Band bottom of an orthorhombic array of quantum dots with space group Pnma

A particle in the infinite continuum has H = −∇²/(4π²) + V. The cell is spanned by perpendicular vectors of lengths 1, 0.8 and 1.25. With centres in fractional coordinates, V = −0.4 in balls of radius 0.22 centred at (0.15, 3/4, 7/8), (0.35, 1/4, 3/8), (0.65, 3/4, 5/8) and (0.85, 1/4, 1/8); and V = 0 elsewhere. Bound its least energy E₀.

Bounds are rounded outwards (lower ones down, upper ones up), and each term in a sum's upper bound is rounded up. Percentage widths come from the printed numbers.

The balls fill f = 4×(4π/3)×0.22³ ≈ 0.178409 of the cell. So ⟨V⟩ ≈ −0.0713636, its variance is σ² ≈ 0.023453, and −0.4 ≤ E₀ ≤ −0.07136. Wave vectors are listed in the reciprocal basis, so exp(2πi G·r) is periodic for integers G = (h, j, l), and |G|² = h² + 1.5625j² + 0.64l². The ground state is periodic, and every wave but the constant has kinetic energy t = |G|² ≥ 0.64. Temple's bound is ⟨V⟩ − σ²/(0.64 − 0.4 − ⟨V⟩) ≥ −0.1467. Capping all those t at 0.64 lowers H to 0.64 + V minus 0.64 times the projector on the constant. So E is a lower bound if 0.64 + V − E is positive, with harmonic mean at least 0.64. At E = −0.1251 that mean is 1/(0.178409/0.3651 + 0.821591/0.7651) ≈ 0.640003.

The Fourier coefficients are V(G) = V f F S, where F = 3(sin x − x cos x)/x³ at x = 2π|G| × radius, and S is the mean of exp(−2πi G·r) over the centres. Let w sum |V(G)|² over a set of equivalent G, so that by Parseval the w total σ². Among the first shells, it vanishes for (0, 0, 1), (1, 0, 0), (0, 1, 0), (0, 0, 2) and (1, 1, 0). Off the constant, H ≥ t − 0.4, so by the Schur complement any E below 0.24 with Σ w/(t − 0.4 − E) ≤ ⟨V⟩ − E is a lower bound. Try E = −0.08048, with F and w calculated from unrounded values:

G | count | t | x | F | S | w | w/(t − 0.31952) ≤
(1, 0, 1) | 4 | 1.64 | 1.77 | 0.720 | 0.416 | 0.001823 | 0.001381
(0, 1, 1) | 4 | 2.2025 | 2.05 | 0.638 | −0.707 | 0.004142 | 0.002200
(1, 1, 1) | 8 | 3.2025 | 2.47 | 0.508 | 0.572 | 0.003436 | 0.001192

The remaining 0.014052, or 60% of σ², has t ≥ 3.56 and adds at most 0.004337. The total, 0.009110, is under ⟨V⟩ − E ≥ 0.009116, so E₀ ≥ −0.08048, which beats −0.1251.

In real space, cut out a ball of radius 0.294 around each dot, with a free (Neumann) wall, which can only lower the energy. These don't overlap, and H ≥ 0 between them. At E = −0.17216 the radial solution sin(qr)/r has q ≈ 2.9991, no node, and u′/u ≈ −0.6796 at r = 0.22. The outer solution, with decay rate 2.607 and no slope at the wall, has the lower value −0.6798 there. Joined, they make a positive u with Hu ≥ Eu, so E₀ ≥ −0.17216, which is no better than −0.08048.

Now keep all waves below t = Λ, and write [g] for a function's matrix in them. Schur's bound subtracts ([V²] − [V]²)/(Λ − 0.4 − E) from [V]. Capping the kinetic energy at Λ replaces [V] by [1/(Λ + V − E)]⁻¹ − Λ + E, since a positive g is at least [1/g]⁻¹. Either way, E is a lower bound if t plus that matrix has no eigenvalue below E.

waves | Λ | Ritz (upper) | Schur | capped | width/(⟨V⟩ − E₀) | time
1 | 0.640 | −0.071 | −0.135 | −0.126 | 861% | 4 ms
15 | 2.56 | −0.0743 | −0.0829 | −0.0824 | 127% | 6 ms
51 | 5.56 | −0.0770 | −0.0790 | −0.0789 | 30% | 10 ms
143 | 10.9 | −0.07759 | −0.07822 | −0.07821 | 9.7% | 36 ms
413 | 21.0 | −0.07772 | −0.07794 | −0.07794 | 3.4% | 0.3 s
987 | 38.6 | −0.077752 | −0.077850 | −0.077849 | 1.5% | 2.8 s

So −0.077849 ≤ E₀ ≤ −0.077752. The table's percentages take ⟨V⟩ − E₀ as 0.0063884. From 143 waves on, the width falls about as Λ^−1.5. The Ritz state has kinetic energy 0.0068, and 21% of its weight in the balls, which fill 18%.

Second-order perturbation theory has Σw/t ≈ 0.001112 + 0.001881 + 0.001073, plus at most 0.003948. Its energy, in [−0.07938, −0.07542], isn't placed on either side of E₀ by these bounds.

At other strengths:

V scaled by | ⟨V⟩ | capped, one wave | E₀ from 413 waves
−1 | 0.07136 | 0.04594 | [0.06561, 0.06579]
0.25 | −0.01784 | −0.02038 | [−0.018232, −0.018219]
1 | −0.07136 | −0.12510 | [−0.07794, −0.07772]
4 | −0.28545 | −1.12273 | [−0.4128, −0.4082]